Weighted cluster bounds for the mass-imbalanced Hubbard model on a chain with triangles, four-rings and four sites per cell at n = 1

Spin-½ electrons move on an infinite one-dimensional lattice with sites A, B, C and D in each cell. Each cell's bonds, with the far end's cell offset in brackets, are of four types:
  α: A–C, B–C
  β: A–D, B–D
  γ: C–D
  δ: A–D(1), D–B(1)
Coordination numbers are 3 for A, B and C, and 5 for D.

  H = Σ_bonds [−t↑ T↑_ij − t↓ T↓_ij] + Σ_sites U d_i,

with T↑_ij = c†_i↑ c_j↑ + h.c., T↓_ij = c†_i↓ c_j↓ + h.c., n_i = n_i↑ + n_i↓ and d_i = n_i↑ n_i↓. Here t↑ = 1, t↓ = 0.6 and U = 6. There is n = 1 electron per site, with any magnetization, and e is the ground-state energy per site. How well do clusters of 2 to 8 sites bound e from below?

Bounds are rounded outwards (lower ones down, upper ones up), and levels are rounded down unless marked “about”. Unless stated otherwise, gaps and percentages come from the printed numbers.

Single bonds. Sharing each site's terms equally among its bonds writes H − μ Σ n_i, with μ = 3, as a sum of two-site operators h.
  α, 2 per cell (1 = A, 2 = C): h = −T↑_12 − 0.6 T↓_12 + 2(d_1 + d_2) − (n_1 + n_2). With N = 0 to 4 electrons the lowest levels are 0, −2, −1 − 0.2√89 ≥ −2.8868, −2 and 0.
  β, 2 per cell (1 = A, 2 = D): h = −T↑_12 − 0.6 T↓_12 + 2 d_1 + 1.2 d_2 − n_1 − 0.6 n_2. The levels are 0, −0.8 − 0.2√26 ≥ −1.8199, −0.8 − 0.8√5 ≥ −2.5889, −0.8 − 0.2√26 ≥ −1.8199 and 0.
  γ, 1 per cell (1 = C, 2 = D): the same h as β.
  δ, 2 per cell (1 = A, 2 = D): the same h as β.
A cell has ⟨Σ n_i⟩ = 4, so e ≥ [2 × (−2.8868) + 2 × (−2.5889) − 2.5889 + 2 × (−2.5889) + 3 × 4]/4 ≥ −1.6796.

Upper bounds come from trial states. Uncorrelated sites, filled at random so as to minimize just the on-site terms, have energy 0. A Hartree–Fock state (local spins up to 0.46, hardly any net spin) gives e ≤ −0.3296. Matrix-product states of bond dimension 16, 40 and 100 give e ≤ −0.3717, −0.3778 and −0.3783. A gap is the distance from a lower bound to −0.3783, relative to the energy 0.3783 gained over the uncorrelated sites.

Anderson's clusters. Averaging a ground state over the lattice's symmetries keeps its energy and gives equivalent terms equal means. The equivalent sites are A ~ B. So if a cluster operator h has the same total coefficient, for each type of term, as one cell of H − μ Σ n_i, then 4e − 4μ = ⟨h⟩, which is at least the lowest level λ of h over all sectors of particle number and Sᶻ. Each bound has its own best μ, and a cluster's means refer to a mixture of the lowest states of h with the right density. Several clusters (I, II, …) may share h, and then their λ add. In equal sharing, each of them counts once for every symmetric copy that it has per cell. The table gives the lower bound on e when each total is shared equally, and when the shares are optimized. Sites are named by position, so B1 is site B of cell 1.
row | sites | shape | bonds | largest sector | equal weights | optimized | gap | seconds
(a) | A0 C0 D0; A0 D0 B1 | triangle; path | 1α 1β 1γ; 1β 1δ | 9 | −1.0044 | −0.8547 | 126% | 0.2
(b) | A0 C0 D0; A0 C0 D1 | triangle; path | 1α 1β 1γ; 1α 1δ | 9 | −0.9781 | −0.9578 | 153% | 0.2
(c) | A0 C0 D0 B1 | triangle, one dangling site | 1α 1β 1γ 1δ | 36 | −0.8345 | −0.8270 | 119% | 0.1
(d) | A0 C0 D0 D1 | triangle, one dangling site | 1α 1β 1γ 1δ | 36 | −0.6233 | −0.6192 | 64% | 0.2
(e) | A0 B0 C0 D0 B1 | two triangles, one dangling site | 2α 2β 1γ 1δ | 100 | −0.6620 | −0.6267 | 66% | 0.3
(f) | A0 B0 C0 D0 D1 | two triangles, one dangling site | 2α 2β 1γ 1δ | 100 | −0.6937 | −0.5699 | 51% | 0.4
(g) | A0 C0 D0 B1 C1 D1 | two triangles, 4-ring | 2α 2β 2γ 2δ | 400 | −0.5117 | −0.5117 | 35% | 0.4
(h) | D0 A1 B1 C1 D1 D2 | two triangles, two dangling sites | 2α 2β 1γ 2δ | 400 | −0.5764 | −0.5578 | 47% | 0.7
(i) | A0 B0 C0 D0 B1 C1 D1 | three triangles, 4-ring | 3α 3β 2γ 2δ | 1225 | −0.5203 | −0.4578 | 21% | 6
(j) | A0 D0 A1 B1 C1 D1 B2 | two triangles, 4-ring, one dangling site | 2α 3β 1γ 3δ | 1225 | −0.5204 | −0.4420 | 17% | 7
(k) | A0 B0 C0 D0 A1 B1 C1 D1 | four triangles, 4-ring | 4α 4β 2γ 2δ | 4900 | −0.5460 | −0.4447 | 18% | 20
With equal weights (e), (f), (i), (j) and (k) each lose to some smaller cluster. Optimized, (i) with 7 sites beats every equal-weight row. At equal size, optimized (j) beats (i) despite having fewer bonds.

Number the sites as listed, from 1. Row (a) has bonds α 12, β 13, γ 23 in I and β 12, δ 23 in II. Its optimized weights, at μ = 3.95, round to
  h on I = −1.2 T↓_12 − 0.67 T↓_13 − 0.6 T↓_23 − 2 T↑_12 − 1.11 T↑_13 − T↑_23 + 7.34 d_1 + 6 d_2 − 0.17 d_3 − 5.2 n_1 − 3.95 n_2 − 0.15 n_3.
  h on II = −0.53 T↓_12 − 1.2 T↓_23 − 0.89 T↑_12 − 2 T↑_23 − 0.1 d_1 + 4.76 d_3 + 6.17 d_2 + 0.08 n_1 − 2.78 n_3 − 3.8 n_2.
With 0, 1, 2, … electrons the lowest levels are about 0.00, −6.99, −11.015, −11.018, −11.017, −9.53, −5.43 on I; 0.00, −5.44, −8.202, −8.202, −8.207, −6.46, −2.17 on II. The proved minima give e ≥ [−11.0178 − 8.2068 + 3.95 × 4]/4 ≥ −0.8562. A separate certificate, not shown, has less rounded coefficients, and its own minima over all particle numbers give −0.8547.

Row (d) has bonds α 12, β 13, γ 23, δ 14. Its optimized weights, at μ = 3.16, round to
  h = −1.2 T↓_12 − 1.2 T↓_13 − 0.6 T↓_23 − 1.2 T↓_14 − 2 T↑_12 − 2 T↑_13 − T↑_23 − 2 T↑_14 + 12 d_1 + 6 d_2 + 3.23 d_3 + 2.77 d_4 − 6.32 n_1 − 3.16 n_2 − 1.89 n_3 − 1.27 n_4.
The levels are about 0.00, −8.50, −12.59, −14.26, −15.117, −14.41, −12.11, −8.87, −1.28. The proved minimum gives e ≥ [−15.1171 + 3.16 × 4]/4 ≥ −0.6193. A separate certificate with less rounded coefficients gives −0.6192.

Row (f) has bonds α 13 23, β 14 24, γ 34, δ 15. Its optimized weights, at μ = 2.93, round to
  h = −0.87 T↓_13 − 0.33 T↓_23 − 0.92 T↓_14 − 0.28 T↓_24 − 0.6 T↓_34 − 1.2 T↓_15 − 1.62 T↑_13 − 0.38 T↑_23 − 1.68 T↑_14 − 0.32 T↑_24 − T↑_34 − 2 T↑_15 + 12 d_1 + 6 d_3 + 3.26 d_4 + 2.74 d_5 − 5.78 n_1 − 0.08 n_2 − 2.93 n_3 − 1.98 n_4 − 0.95 n_5.
The levels are about 0.00, −7.68, −11.33, −12.99, −13.992, −14.002, −14.009, −13.05, −10.62, −7.18, 0.56. The proved minimum gives e ≥ [−14.0092 + 2.93 × 4]/4 = −0.5723. A separate certificate with less rounded coefficients gives −0.5699.

Row (h) has bonds α 24 34, β 25 35, γ 45, δ 13 26. In its certificate, at μ = 2.88, h is the sum over rows of the coefficient times the average of the operators.
operators | equal share | mean at equal shares (uncertified) | optimized coefficient, rounded
d_i on D, total 6:
  d_1, d_6 | 2/3 | 0.10 | 2.69
  d_5 | 1/3 | 0.06 | 3.31
n_i on D, total −2.88:
  n_1, n_6 | 2/3 | 1.05 | −0.55
  n_5 | 1/3 | 0.90 | −2.33
The terms that leave no choice add −2(T↑_24 + T↑_34)/2 − 1.2(T↓_24 + T↓_34)/2 − 2(T↑_25 + T↑_35)/2 − 1.2(T↓_25 + T↓_35)/2 − T↑_45 − 0.6 T↓_45 − 2(T↑_13 + T↑_26)/2 − 1.2(T↓_13 + T↓_26)/2 + 12(d_2 + d_3)/2 + 6 d_4 − 5.76(n_2 + n_3)/2 − 2.88 n_4.
The levels are about 0.00, −5.37, −8.99, −11.64, −12.87, −13.41, −13.751, −13.20, −11.93, −10.45, −7.30, −3.77, 0.96. The proved minimum gives e ≥ [−13.7510 + 2.88 × 4]/4 ≥ −0.5578. Equal weights let ⟨n_1⟩ exceed ⟨n_5⟩ by 0.15, and the optimum brings both to about 1.00.

Reweighting (h) gains 0.0186, or 9.4% of its gap at equal weights. By the unrounded bounds of separate runs, reweighting only n_i gives 79% of that gain and only d_i gives 21%.

The gap 0.1795 of (h) splits among the terms of H by the difference of their uncertified means:
term | coefficient per site | mean in the bound | in the best trial state | part of the gap
T↑_ij on α bonds | −0.5 | 0.1554 | 0.3382 | −0.0914
T↓_ij on α bonds | −0.3 | 0.0977 | 0.3021 | −0.0613
T↑_ij on β bonds | −0.5 | 0.2223 | 0.2650 | −0.0214
T↓_ij on β bonds | −0.3 | 0.1323 | 0.1945 | −0.0187
T↑_ij on γ bonds | −0.25 | 0.5365 | 0.1478 | 0.0972
T↓_ij on γ bonds | −0.15 | 0.5501 | −0.0392 | 0.0884
T↑_ij on δ bonds | −0.5 | 0.6550 | 0.2687 | 0.1932
T↓_ij on δ bonds | −0.3 | 0.6721 | 0.2690 | 0.1209
d_i on A and B | 3 | 0.0936 | 0.0381 | −0.1665
d_i on C | 1.5 | 0.0367 | 0.0554 | 0.0281
d_i on D | 1.5 | 0.0733 | 0.0807 | 0.0111
These approximate parts add up to 0.1796.

Result: −0.4420 ≤ e ≤ −0.3783, a gap of 17%. The lower bound comes from row (j), by a separate certificate that is not shown. The best mean-field energy found, −0.3296, is too high by 0.0487 to 0.1124.